Three lower bounds compared for a three-term power-law potential in two dimensions

(a) A particle in two dimensions has H = −∇² + V with V = r²/2 − 2r − 4/r (ħ²/2m = 1). E₀ is its lowest energy with angular momentum ℓ = 2. Bound E₀ by a solvable potential, by a factorization and by Temple's inequality.
(b) As in (a), with V = 2r² − 2r − 4/r.

Bounds are rounded outwards (lower ones down, upper ones up), and energy variances are rounded up. Gaps, percentages and ratios of misses come from the rounded numbers as printed.

(a) Writing ψ = r²e^(2iθ)f(r) makes f a radial function in 6 dimensions, with ∇²f = f″ + 5f′/r and weight r⁵.

The isotonic potential V₀ = 81r²/400 − 1911/(1600r²) has levels eₙ = (9/20)(4n + 107/20). Since
  r²(V − V₀ + 569/125) = 119r⁴/400 − 2r³ + 569r²/125 − 4r + 1911/1600 = (119/400)(r² − 400r/119 + 2)² + 39r²/59500 + 7/1600 ≥ 0
min–max gives E₀ ≥ 963/400 − 569/125 = −4289/2000.

For real W(r), integrating ‖f′ + Wf‖² by parts gives H = A†A + U, with A = d/dr + W and U = V + div W − W², where div W = W′ + 5W/r (it is enough to treat f that vanish near r = 0). As A†A ≥ 0, E₀ ≥ inf U, and a number lies under U if the difference can be written with no negative term. With W = kr + b + a/r, U = (1/2 − k²)r² − (2bk + 2)r − 2ak − b² + 6k + (−2ab + 5b − 4)/r + (4a − a²)/r², and inf U is largest near a = 0.741, b = −0.421 and k = 0.558. For W = 11r/20 − 2/5 + 29/(40r),
  div W = 33/10 − 2/r + 29/(10r²) and W² = 121r²/400 − 11r/25 + 383/400 − 29/(50r) + 841/(1600r²)
  U = 79r²/400 − 39r/25 + 937/400 − 271/(50r) + 3799/(1600r²)
  r²(U + 53/25) = 79r⁴/400 − 39r³/25 + 357r²/80 − 271r/50 + 3799/1600 = (79/400)(r² − 312r/79 + 17/5)² + (6161/158000)(r − 3/2)² + 31r/31600 + 699/197500 ≥ 0
so E₀ ≥ −53/25 = −2.12.

Let E₁ be the next level in this sector. The isotonic potential V₀ = r²/4 − 87/(64r²) has levels eₙ = (1/2)(4n + 21/4). Since
  r²(V − V₀ + 5) = r⁴/4 − 2r³ + 5r² − 4r + 87/64 = (1/4)(r − 7/2)²(r − 1/2)² + (1/8)(r − 2)² + 3/32 ≥ 0
min–max gives E₁ ≥ 37/8 − 5 = −3/8. If E₁ ≥ ρ, then (H − E₀)(H − ρ) ≥ 0, so a state of mean energy η < ρ and variance σ² gives Temple's bounds η − σ²/(ρ − η) ≤ E₀ ≤ η.

For f = φ = e^(−5r/4), (H + 25/16)f = (r²/2 − 2r + 9/(4r))φ. Averaging over the normalized φ², ⟨rⁿ⁺¹⟩/⟨rⁿ⟩ = 2(n + 6)/5, so ⟨1/r²⟩ = 5/16, ⟨1/r⟩ = 1/2, ⟨r⟩ = 12/5, ⟨r²⟩ = 168/25, ⟨r³⟩ = 2688/125 and ⟨r⁴⟩ = 48384/625. Then
  (f, (H + 25/16)f) = ⟨r²/2 − 2r + 9/(4r)⟩ = 84/25 − 24/5 + 9/8 = −63/200
  ‖(H + 25/16)f‖² = ⟨r⁴/4 − 2r³ + 4r² + 9r/4 − 9 + 81/(16r²)⟩ = 12096/625 − 5376/125 + 672/25 + 27/5 − 9 + 405/256 = 193221/160000
so η = −25/16 − 63/200 = −751/400 and σ² = 193221/160000 − (63/200)² < 1.11. Thus E₀ ≥ −751/400 − 1.11/(−3/8 + 751/400) > −2.617.

So −2.120 ≤ E₀ ≤ −1.877, a gap of 16% of the kinetic energy (1.56). Numerically (uncertified) E₀ ≈ −2.0869. On the same scale the lower bounds −2.145, −2.120 and −2.617 miss it by 3.7%, 2.1% and 34%, and the upper by 13%. Here the factorization comes 0.0581/0.0331 ≈ 1.8 times closer than the solvable potential.

(b) The Coulomb potential V₀ = −10/r has levels eₙ = −100/(2n + 5)². Since
  r(V − V₀ − 16/3) = 2r³ − 2r² − 16r/3 + 6 = (r − 4/3)²(2r + 10/3) + 2/27 ≥ 0
min–max gives E₀ ≥ −4 + 16/3 = 4/3.

With W = br + a/r, U = (2 − b²)r² − 2r + 6b − 2ab − 4/r + (4a − a²)/r², and inf U is largest near a = 0.363 and b = 1.29. For W = 129r/100 + 37/(100r),
  div W = 387/50 + 37/(25r²) and W² = 16641r²/10000 + 4773/5000 + 1369/(10000r²)
  U = 3359r²/10000 − 2r + 33927/5000 − 4/r + 13431/(10000r²)
  r²(U − 6143/2500) = 3359r⁴/10000 − 2r³ + 21641r²/5000 − 4r + 13431/10000 = (r − 1)²[(3359/10000)(r − 6641/3359)² + 77/3359] + 9/1250 ≥ 0
so E₀ ≥ 6143/2500 > 2.457.

The isotonic potential V₀ = 25r²/16 − 7/(4r²) has levels eₙ = (5/4)(4n + 5). Since
  r²(V − V₀ + 71/18) = 7r⁴/16 − 2r³ + 71r²/18 − 4r + 7/4 = (r − 4/3)²[(7/16)(r − 20/21)² + 23/42] + 23/324 ≥ 0
min–max gives E₁ ≥ 45/4 − 71/18 = 263/36 > 7.

For f = (1 + 8r)φ with φ = e^(−3r), (H − 3)f = (16r³ − 14r² − 98r + 124 − 29/r)φ. Averaging over the normalized φ², ⟨rⁿ⁺¹⟩/⟨rⁿ⟩ = (n + 6)/6, so ⟨1/r²⟩ = 9/5, ⟨1/r⟩ = 6/5, ⟨r⟩ = 1, ⟨r²⟩ = 7/6, ⟨r³⟩ = 14/9, ⟨r⁴⟩ = 7/3, ⟨r⁵⟩ = 35/9 and ⟨r⁶⟩ = 385/54. Then
  ‖f‖² = ⟨64r² + 16r + 1⟩ = 224/3 + 16 + 1 = 275/3
  (f, (H − 3)f) = ⟨128r⁴ − 96r³ − 798r² + 894r − 108 − 29/r⟩ = 896/3 − 448/3 − 931 + 894 − 108 − 174/5 = −457/15
  ‖(H − 3)f‖² = ⟨256r⁶ − 448r⁵ − 2940r⁴ + 6712r³ + 5204r² − 23492r + 21060 − 7192/r + 841/r²⟩ = 49280/27 − 15680/9 − 6860 + 93968/9 + 18214/3 − 23492 + 21060 − 43152/5 + 7569/5 = 25189/135
so η = 3 + (−457/15)/(275/3) = 3668/1375 and σ² = (25189/135)/(275/3) − (457/1375)² < 1.93. Thus E₀ ≥ 3668/1375 − 1.93/(7 − 3668/1375) > 2.222.

So 2.457 ≤ E₀ ≤ 2.668, a gap of 4.8% of the kinetic energy (4.39). Numerically (uncertified) E₀ ≈ 2.5060. On the same scale the lower bounds 1.333, 2.457 and 2.222 miss it by 27%, 1.1% and 6.5%, and the upper by 3.7%. Here the factorization comes 0.284/0.049 ≈ 5.8 times closer than Temple's inequality.